Ising model on the triangular lattice, with J₁, J₃, J₄ and h

The infinite triangular lattice consists of the integer points (x, y), with metric R² = x² + xy + y². Each site has a spin σ = ±1, and H = Σ J σᵢσⱼ − Σ h σᵢ, counting each pair once, with couplings labelled by symmetry class.

class | R² | example | pairs per site
1 | 1 | (0,0) to (1,0) | 3
3 | 4 | (0,0) to (2,0) | 3
4 | 7 | (0,0) to (2,1) | 6

Bound the ground-state energy per site, E₀, for (J₁, J₃, J₄, h) = (1, 1, 1, 6), (6, 1, −1, 34), (12, 4, −1, 80), (4, −1, −1, 1) and (6, 4, −5, 28).

With spatial averages M = ⟨σ⟩ and C = ⟨σᵢσⱼ⟩, the energy per site is E = 3J₁C₁ + 3J₃C₃ + 6J₄C₄ − hM. An inequality that holds in every state of a small cluster can be averaged over all the cluster's symmetry images. That makes it a linear constraint on these moments in any configuration, periodic or not. Below, a, b, c, … are the values on a cluster's sites, in order, and brackets give the classes of their pairs. Each step adds a constraint that the last optimum violates, and minimizes E again. The steps were picked from a wider search, with the final certificate known.

For (1, 1, 1, 6), E = −6M + 3C₁ + 3C₃ + 6C₄. Term by term, E ≥ −18 at the moments (M, C₁, C₃, C₄) = (1, −1, −1, −1).
On the pair a (0,0), b (2,0) [in class 3], L₁ = ⟨(1−a)(1−b)⟩ = 1 − 2M + C₃ ≥ 0. It was −2 at the last optimum; now linear programming gives E ≥ −12 at (1, −1, 1, −1).
On (0,0), (2,1) [in class 4], L₂ = ⟨(1−a)(1−b)⟩ = 1 − 2M + C₄ ≥ 0. It was −2, but (0, −1, −1, −1) still reaches −12.
On the equilateral triangle a (3,0), b (0,1), c (1,3) [all pairs in class 4], ⟨(a+b+c)²⟩ = 3 + 6C₄ ≥ 1, as the sum is odd, so L₃ = 1 + 3C₄ ≥ 0. It was −2; now E ≥ −8 at (1/3, −1, −1/3, −1/3).
On (0,0), (1,0), (0,1) [all pairs in class 1], (a+b+c)² ≥ 1 gives L₄ = 1 + 3C₁ ≥ 0. It was −2; now E ≥ −6 at (1/3, −1/3, −1/3, −1/3).
The certificate is E + 6 = 3L₁ + 2L₃ + L₄, in which no term is negative. From above, a search of periodic cells suggests σ = −1 only where x − y ≡ 0 mod 3 (3-site √3×√3 cell). Per cell 6 of 9, 6 of 9 and 12 of 18 pairs are antiparallel, which matches the optimum, so E₀ = −6.
Relative to the ordering energy (a uniformly random configuration’s energy minus this one’s), 6, the gap went 200%, 100%, 100%, 33%, 0, and dropping one constraint reopens it to 33% (L₁), 67% (L₃) or 33% (L₄). For general couplings the multipliers are 3J₃ on L₁, (h − 6J₃)/2 on L₂, (6J₃ + 12J₄ − h)/6 on L₃ and J₁ on L₄. Varying h alone, the proof holds for 6 ≤ h ≤ 18.

For (6, 1, −1, 34), E = −34M + 18C₁ + 3C₃ − 6C₄. With L₁ to L₄, E ≥ −43 at (1, −1/3, 1, 1).
On (0,0), (1,0) [in class 1], L₅ = ⟨(1−a)(1−b)⟩ = 1 − 2M + C₁ ≥ 0. It was −4/3; now E ≥ −73/3 at (1/3, −1/3, −1/3, 1).
On (0,0), (2,1), (1,2) [bc in class 1; ab, ac in 4], (b+c−a)² ≥ 1 gives L₆ = 1 + C₁ − 2C₄ ≥ 0. It was −4/3; now E ≥ −61/3 at (1/3, −1/3, −1/3, 1/3).
On a (0,−1), b (0,0), c (1,0), d (2,0), e (1,1) [ab, bc, cd, ce, de in 1; ac, be in a further class 2, with R² = 3; bd in 3; ad, ae in 4], ⟨(b+2c+2d+2e−a−3)²⟩ = 23 − 36M + 26C₁ + 4C₃ − 8C₄ ≥ 1, so L₇ = 11 − 18M + 13C₁ + 2C₃ − 4C₄ ≥ 0. It was −4/3; now E ≥ −20 at (1/2, 0, 0, 1/2).
On a (0,0), b (1,0), c (2,0), d (0,1), e (1,1), f (2,1), g (0,2), k (1,2), add these lines, whose means follow the arrows:
  6a − 4(b + c + d + g) − 10(e + f + k) → −40M
  7(ef + ek + fk) + bc + bd + be + ce + cf + de + dg + eg + gk → 30C₁
  bk + cg + df → 3C₃
  −6(af + ak) → −12C₄
  bf + bg + cd + ck + dk + fg − 6ae → 0, in class 2
Over 2⁸ states the least sum is −23, so L₈ = 23 − 40M + 30C₁ + 3C₃ − 12C₄ ≥ 0. It was −3; now E ≥ −137/7 at (5/7, 3/7, 3/7, 5/7).
The certificate is E + 137/7 = (18/7)L₁ + (81/7)L₅ + (15/7)L₆ + (1/7)L₈. Take σ = −1 only where 2x − y ≡ 0 mod 7 (7-site √7×√7 cell). Per cell 6 of 21, 6 of 21 and 6 of 42 pairs are antiparallel, which matches the optimum, so E₀ = −137/7.
Relative to the ordering energy, 137/7, the gap went 120%, 24%, 3.9%, 2.2%, 0, and dropping one constraint reopens it to 20% (L₁), 7.6% (L₅), 3.4% (L₆) or 2.2% (L₈). The simpler choice of σ = +1 everywhere has moments (1, 1, 1, 1), so the certificate's nonzero term is L₈ = 4, and it lies (1/7)·4 = 4/7 above the lower bound.

For (12, 4, −1, 80), E = −80M + 36C₁ + 12C₃ − 6C₄. With L₁ to L₈, E ≥ −42 at (1/3, −1/3, −1/3, −1/9).
On a (0,0), b (1,0), c (2,0), d (0,1), e (1,1), f (0,2), g (2,2), add:
  3g − 3(a + c + f) − 6(b + d + e) → −24M
  4(bd + be + de) + ab + ad + bc + ce + df + ef → 18C₁
  ac + af + cf → 3C₃
  −3(bg + dg) → −6C₄
  ae + bf + cd − 3eg → 0, in class 2
Over 2⁷ states the least sum is −13, so L₉ = 13 − 24M + 18C₁ + 3C₃ − 6C₄ ≥ 0. It was −4/3; now E ≥ −206/5 at (3/5, 1/5, 1/5, 7/15).
The certificate is E + 206/5 = (48/5)L₁ + (96/5)L₅ + (1/5)L₈ + (3/5)L₉. Take σ = −1 only where x − y ≡ 0 mod 5 (5-site cell). Per cell 6 of 15, 6 of 15 and 8 of 30 pairs are antiparallel, which matches the optimum, so E₀ = −206/5.
Relative to the ordering energy, 206/5, the gap went 1.9%, 0, and dropping one constraint reopens it to 38% (L₁), 5.2% (L₅), 0.32% (L₈) or 1.9% (L₉). As C₃ = 1/5 + (2/5)L₁ − (6/5)L₅ − (1/5)L₈ + (2/5)L₉, any configuration within ε of E₀ has 1/5 − ε ≤ C₃ ≤ 1/5 + (2/3)ε.

For (4, −1, −1, 1), E = −M + 12C₁ − 3C₃ − 6C₄. With L₁ to L₉, E ≥ −93/10 at (3/10, −1/3, 1, 1/3).
On (0,0), (0,1), (2,1) [ab in 1; bc in 3; ac in 4], (a+b−c)² ≥ 1 gives L₁₀ = 1 + C₁ − C₃ − C₄ ≥ 0. It was −2/3; now E ≥ −29/4 at (1/4, −1/3, 1/3, 1/3).
On the sites of L₈, add:
  −(b + c + d + f + g + k) − 2e → −8M
  4(bd + fk) + 3(ab + ad) + 2(be + ce + de + ef + eg + ek) + bc + cf + dg + gk → 30C₁
  cg − 2(bk + df) → −3C₃
  −3(af + ak) → −6C₄
  bg + cd + ck + fg − 2(bf + dk) → 0, in class 2
Over 2⁸ states the least sum is −11, so L₁₁ = 11 − 8M + 30C₁ − 3C₃ − 6C₄ ≥ 0. It was −4; now E ≥ −27/4 at (−1/4, −1/3, 1/3, 1/3).
On a (0,−1), b (2,−1), c (−1,0), d (0,0), e (2,0), f (−1,1), g (0,1), k (1,1), l (0,2), add:
  2(ad + be + df) + ac + cd + cf + dg + ek + fg + gl → 13C₁
  ag + dl − (bg + el + fk) − 2(ab + de) → −5C₃
  −(ak + bc + bl + ck) − 2(ae + bf + ef) → −10C₄
  2af + bk + fl − (dk + eg) − 2bd → 0, in class 2
  al − ce → 0, in a further class 5, with R² = 9
Over 2⁹ states the least sum is −6, so L₁₂ = 6 + 13C₁ − 5C₃ − 10C₄ ≥ 0. It was −10/3; now E ≥ −5 at (0, −1/3, 1, −1/3).
The certificate is E + 5 = (19/40)L₄ + (1/8)L₁₁ + (21/40)L₁₂. Take σ = −1 only where y ≡ 0 mod 2 (2-site cell). Per cell 4 of 6, 0 of 6 and 8 of 12 pairs are antiparallel, which matches the optimum, so E₀ = −5.
Relative to the ordering energy, 5, the gap went 86%, 45%, 35%, 0, and dropping one constraint reopens it to 10% (L₄), 6.7% (L₁₁) or 35% (L₁₂). The simpler choice of σ = +1 everywhere has moments (1, 1, 1, 1), so the certificate's nonzero terms are L₄ = 4, L₁₁ = 24 and L₁₂ = 4, and it lies (19/40)·4 + (1/8)·24 + (21/40)·4 = 7 above the lower bound.

For (6, 4, −5, 28), E = −28M + 18C₁ + 12C₃ − 30C₄. With L₁ to L₁₂, E ≥ −372/13 at (7/13, 7/39, 1/13, 23/39).
On a (2,−1), b (0,0), c (1,0), d (2,0), e (3,0), f (0,1), g (1,1), k (2,1), l (0,2), m (1,2), add:
  −2(b + e) − 5(c + d + f + k) − 6(l + m) − 8g → −44M
  5(gl + gm + lm) + ac + ad + bf + cd + cf + cg + dg + dk + ek + fg + fl + gk + km → 28C₁
  af + ak + bd + ce + cm + dl + fk → 7C₃
  −(bm + el) − 5(al + am) → −12C₄
  ab + ae + ck + df − 4ag → 0, in class 2
Over 2¹⁰ states the least sum is −25, so L₁₃ = 25 − 44M + 28C₁ + 7C₃ − 12C₄ ≥ 0. It was −8/39; now E ≥ −772/27 at (13/27, 1/9, −1/27, 5/9).
The certificate is E + 772/27 = (100/9)L₁ + (128/9)L₆ + (1/27)L₉ + (1/9)L₁₃. Take σ = −1 only at (2,−1), (−1,0), (0,0), (4,0), (1,1), (1,2), (0,4), with periods (3,3), (−3,6) (27-site 3√3×3√3 cell). Per cell 36 of 81, 42 of 81 and 36 of 162 pairs are antiparallel, which matches the optimum, so E₀ = −772/27.
Relative to the ordering energy, 772/27, the gap went 0.080%, 0, and dropping one constraint reopens it to 60% (L₁), 52% (L₆), 0.10% (L₉) or 0.080% (L₁₃). As C₃ = −1/27 + (22/9)L₁ + (8/9)L₆ + (22/27)L₉ − (5/9)L₁₃, any configuration within ε of E₀ has −1/27 − 5ε ≤ C₃ ≤ −1/27 + 22ε.

The searches whose results were kept took 1 s.